The spin of six strongly repelling electrons on a seven-site cluster with nine bonds

The seven sites have one orbital each, and the nine bonds are 1–2–…–7, 1–5, 2–7 and 4–6. The Hamiltonian is H = −t Σ hᵢⱼ + U Σ nᵢ↑nᵢ↓, where hᵢⱼ = Σσ (c†ᵢσ cⱼσ + h.c.) hops along a bond. Here t = 1, so energies are in units of t.

This finite Hubbard model holds six electrons, and E(S) is its lowest energy with total spin S. Which spin does the ground state have at large U, and from which U on can that be proved?

Each U that suffices for the proof is rounded up, as are bounds marked ≤. Ratios come from the printed numbers.

The one-electron levels are −2.65544, −1.21076, −0.61803 (twice), 1.61803 (twice) and 1.86620. The fully polarized state fills the lowest six, for an energy of −1.8662 at any U. There is one hole, and the product of the matrix elements −t is negative around the loop through sites 4, 5 and 6, so Nagaoka's sign condition fails. Let T be the hopping, P project on states with no doubly occupied site, and Q = 1 − P. At U = ∞ only PTP is left.

S | multiplets in P | in Q | lowest of T | lowest of PTP
0 | 35 | 455 | −8.9685 | −2.572815
1 | 63 | 525 | −8.9685 | −2.561553
2 | 35 | 105 | −6.1397 | −2.414214
3 | 7 | 0 | −1.8662 | −1.866198

The singlet wins at U = ∞, and since that state feels no repulsion, its energy E* ≈ −2.572815 is an upper bound at every U. For another spin, let γ be the height of PTP above E*, and κ the depth of T below E*, so that Q(H − E*)Q ≥ U − κ. With B = QTP, the Schur complement shows that this spin lies above E* once U > κ + ‖B(PTP − E*)⁻¹B†‖, and more crudely once U > κ + ‖B‖²/γ. For S = 1 the crude value is about 6.3957 + 18.90/0.011262. Keeping all of QHQ gives the exact U at which the spin passes E*. Each value is rounded up and verified (0.2 s in all), and covers every larger U. S = 3 has no states in Q, and stays above E*.

S | κ | γ | ‖B‖² | U that suffices: crude | with the resolvent | with all of QHQ
1 | 6.3957 | 0.011262 | 18.90 | 1685 | 1594 | 1587
2 | 3.5669 | 0.158601 | 11.22 | 74.4 | 69.9 | 64.9

So the ground state is a singlet for every U ≥ 1587. The crude test asks for 1.06 times that, and the resolvent for 1.00 times. The singlet's own energy is lower at finite U, and an upper bound found at one U holds for all smaller U. Using it in place of E* extends the proof a step at a time.

from U | E(0) ≤ | first other spin to reach it | proved down to U
1587 | −2.5830 | 1 | 834
834 | −2.5922 | 1 | 584
584 | −2.6005 | 1 | 459
459 | −2.6081 | 1 | 384
384 | −2.6150 | 1 | 335
335 | −2.6211 | 1 | 301
301 | −2.6266 | 1 | 275
275 | −2.6317 | 1 | 255

Together these prove S = 0 for all U ≥ 255, where we stop. Uncertified values of E(S) − E*, for the spins that depend on U, are:

U | S = 0 | S = 1 | S = 2
10 | −1.502 | −1.643 | −0.756
20 | −0.789 | −0.861 | −0.335
50 | −0.322 | −0.344 | −0.046
100 | −0.162 | −0.167 | 0.055
200 | −0.081 | −0.078 | 0.107
500 | −0.032 | −0.024 | 0.138
1000 | −0.016 | −0.007 | 0.148

Other electron numbers N < 7 go the same way.

N | E* | other S | κ | γ | ‖B‖² | U with the resolvent | with all of QHQ
2 | −4.5369 (S = 0) | 1 | −0.6707 | 0.6707 | 0.00 | 0 | 0
3 | −4.7533 (S = 1/2) | 3/2 | −0.2691 | 0.2691 | 0.00 | 0 | 0
4 | −5.1023 (S = 2) | 0 | 2.6301 | 0.5487 | 18.82 | 17.6 | 12.2
4 | the same | 1 | 2.0374 | 0.0792 | 11.84 | 74 | 69.5
5 | −4.4042 (S = 3/2) | 1/2 | 3.9462 | 0.1160 | 18.79 | 98.4 | 92.6
5 | the same | 5/2 | −0.9200 | 0.9200 | 0.00 | 0 | 0